A one-dimensional mixture of five Bose gases with contact repulsion

Spinless particles fill an infinite line, with ħ = 1, total density 1 and pair potentials λc δ(x − x′). We bound the ground-state energy per particle, E, at λ = 0.05, 0.2, 0.5 and 5.

Species | Density | Mass | c with A | c with B | c with C | c with D | c with E
A (boson) | 0.2 | 1 | 4 | 2 | 0 | 1 | 3
B (boson) | 0.1 | 2 | 2 | 6 | 1 | 0 | 4
C (boson) | 0.1 | 1.25 | 0 | 1 | 5 | 3 | 0
D (boson) | 0.2 | 2 | 1 | 0 | 3 | 6 | 3
E (boson) | 0.4 | 2 | 3 | 4 | 0 | 3 | 4

Bounds on E and e(γ) are rounded outwards (lower ones down, upper ones up). Gaps come from the printed numbers.

A Lieb–Liniger gas of density n, inverse mass μ and coupling g has the energy density μn³e(γ)/2, with γ = g/(μn). Here e rises from γ at weak coupling to π²/3, and is enclosed from its integral equation, at the unrounded γ. The lowest state of any symmetry is bosonic, so this is a lower bound for any set of species that share μ and g. Split H into such pieces, where the μ's of those that hold a species add to at most its 1/mass, and the g's of those that hold a pair to at most its λc. The pieces' energies add to a lower bound.

λ | Piece | n | μ | g | γ | e(γ) ≥ | Energy
0.05 | ABE | 0.7 | 0.28 | 0.1 | 0.510 | 0.3722 | 0.01787
0.05 | ADE | 0.8 | 0.13 | 0.05 | 0.481 | 0.3541 | 0.01178
0.05 | BC | 0.2 | 0.14 | 0.05 | 1.79 | 0.9733 | 0.00055
0.05 | CD | 0.3 | 0.24 | 0.15 | 2.08 | 1.078 | 0.00349
0.05 | DE | 0.6 | 0.09 | 0.05 | 0.926 | 0.6023 | 0.00585
0.05 | A | 0.2 | 0.59 | 0.05 | 0.424 | 0.3181 | 0.00075
0.05 | B | 0.1 | 0.08 | 0.15 | 18.8 | 2.692 | 0.00011
0.05 | C | 0.1 | 0.42 | 0.05 | 1.19 | 0.7290 | 0.00015
0.05 | D | 0.2 | 0.04 | 0.05 | 6.25 | 1.951 | 0.00031
So E ≥ 0.0408. Unused coupling: BE 0.1, DE 0.05.
0.2 | ABE | 0.7 | 0.27 | 0.4 | 2.12 | 1.090 | 0.05047
0.2 | ADE | 0.8 | 0.14 | 0.2 | 1.79 | 0.9733 | 0.03488
0.2 | BC | 0.2 | 0.23 | 0.2 | 4.35 | 1.653 | 0.00152
0.2 | CD | 0.3 | 0.27 | 0.6 | 7.41 | 2.086 | 0.00760
0.2 | DE | 0.6 | 0.0887 | 0.2 | 3.76 | 1.533 | 0.01469
0.2 | A | 0.2 | 0.59 | 0.2 | 1.69 | 0.9391 | 0.00222
0.2 | C | 0.1 | 0.3 | 0.2 | 6.67 | 2.003 | 0.00030
0.2 | D | 0.2 | 0.0013 | 0.2 | 769 | 3.272 | 0.00002
So E ≥ 0.1117. Unused coupling: BB 0.6, BE 0.4, DE 0.2.
0.5 | ABE | 0.7 | 0.27 | 1 | 5.29 | 1.815 | 0.0840
0.5 | ADE | 0.8 | 0.16 | 0.5 | 3.91 | 1.564 | 0.0641
0.5 | BC | 0.2 | 0.23 | 0.5 | 10.9 | 2.368 | 0.0022
0.5 | CD | 0.3 | 0.27 | 1.5 | 18.5 | 2.686 | 0.0098
0.5 | DE | 0.6 | 0.07 | 0.5 | 11.9 | 2.429 | 0.0184
0.5 | A | 0.2 | 0.57 | 0.5 | 4.39 | 1.660 | 0.0038
0.5 | C | 0.1 | 0.3 | 0.5 | 16.7 | 2.630 | 0.0004
So E ≥ 0.182. Unused coupling: BB 1.5, BE 1, DD 0.5, DE 0.5.
5 | ABE | 0.7 | 0.11 | 6.1 | 79.2 | 3.129 | 0.0590
5 | ADE | 0.8 | 0.39 | 5 | 16.0 | 2.609 | 0.2605
5 | AB | 0.3 | 0.39 | 3.9 | 33.3 | 2.929 | 0.0154
5 | CD | 0.3 | 0.106 | 14.5 | 456 | 3.261 | 0.0047
5 | A | 0.2 | 0.11 | 5 | 227 | 3.232 | 0.0014
5 | C | 0.1 | 0.694 | 10.5 | 151 | 3.204 | 0.0011
5 | D | 0.2 | 0.004 | 10.5 | 13100 | 3.288 | 0.0001
So E ≥ 0.342. Unused coupling: AE 3.9, BB 20, BC 5, BE 13.9, CD 0.5, DE 10, EE 8.9.

From above, a group of species shares one Lieb–Liniger wavefunction, with μ averaged over its particles and g over its pairs. Groups that overlap are independent, and add the mean field λc n n′ for each two of their species. Separate domains divide the line; n is then the density inside one, and its energy is weighted by its share.

λ | Group | Domain (share) | n | μ | g | γ | e(γ) ≤ | Energy
0.05 | A | 1 (0.49) | 20/49 | 1 | 0.2 | 0.490 | 0.3599 | 0.00600
0.05 | B | 1 (0.49) | 10/49 | 0.5 | 0.3 | 2.94 | 1.337 | 0.00139
0.05 | D | 1 (0.49) | 20/49 | 0.5 | 0.3 | 1.47 | 0.8501 | 0.00708
0.05 | C | 2 (0.51) | 10/51 | 0.8 | 0.25 | 1.59 | 0.9000 | 0.00138
0.05 | E | 2 (0.51) | 40/51 | 0.5 | 0.2 | 0.510 | 0.3722 | 0.02290
Mean field adds 0.00816, so E ≤ 0.0470.
0.2 | A | 1 (0.48) | 5/12 | 1 | 0.8 | 1.92 | 1.023 | 0.01776
0.2 | B | 1 (0.48) | 5/24 | 0.5 | 1.2 | 11.5 | 2.408 | 0.00261
0.2 | D | 1 (0.48) | 5/12 | 0.5 | 1.2 | 5.76 | 1.886 | 0.01637
0.2 | C | 2 (0.52) | 5/26 | 0.8 | 1 | 6.50 | 1.984 | 0.00293
0.2 | E | 2 (0.52) | 10/13 | 0.5 | 0.8 | 2.08 | 1.078 | 0.06379
Mean field adds 0.03333, so E ≤ 0.1368.
0.5 | AB | 1 (0.49) | 30/49 | 5/6 | 5/3 | 3.27 | 1.420 | 0.0665
0.5 | D | 1 (0.49) | 20/49 | 0.5 | 3 | 14.7 | 2.561 | 0.0213
0.5 | C | 2 (0.51) | 10/51 | 0.8 | 2.5 | 15.9 | 2.607 | 0.0040
0.5 | E | 2 (0.51) | 40/51 | 0.5 | 2 | 5.10 | 1.786 | 0.1099
Mean field adds 0.0408, so E ≤ 0.243.
5 | A | 1 (0.28) | 5/7 | 1 | 20 | 28.0 | 2.869 | 0.1464
5 | B | 2 (0.25) | 0.4 | 0.5 | 30 | 150 | 3.204 | 0.0128
5 | D | 2 (0.25) | 0.8 | 0.5 | 30 | 75.0 | 3.122 | 0.0999
5 | C | 3 (0.47) | 10/47 | 0.8 | 25 | 147 | 3.203 | 0.0058
5 | E | 3 (0.47) | 40/47 | 0.5 | 20 | 47.0 | 3.028 | 0.2193
So E ≤ 0.485.

Method | λ = 0.05 | λ = 0.2 | λ = 0.5 | λ = 5
E ≥, pieces of one species (0.04 s per λ) | 0.0165 | 0.0382 | 0.053 | 0.071
E ≥, pieces of up to two species (0.1 s) | 0.0330 | 0.0858 | 0.134 | 0.216
E ≥, pieces of up to three species (0.2 s) | 0.0408 | 0.1117 | 0.182 | 0.342
E ≥, pieces of up to four species (0.2 s) | 0.0408 | 0.1117 | 0.182 | 0.342
E ≥, pieces of up to five species (0.2 s) | 0.0408 | 0.1117 | 0.182 | 0.342
E ≤, all independent | 0.0561 | 0.1963 | 0.449 | 4.022
E ≤, one group | 0.0558 | 0.1803 | 0.349 | 0.870
E ≤, all apart | 0.0879 | 0.2615 | 0.462 | 0.902
E ≤, best grouping | 0.0470 | 0.1368 | 0.243 | 0.485
best gap/upper bound | 13% | 18% | 25% | 29%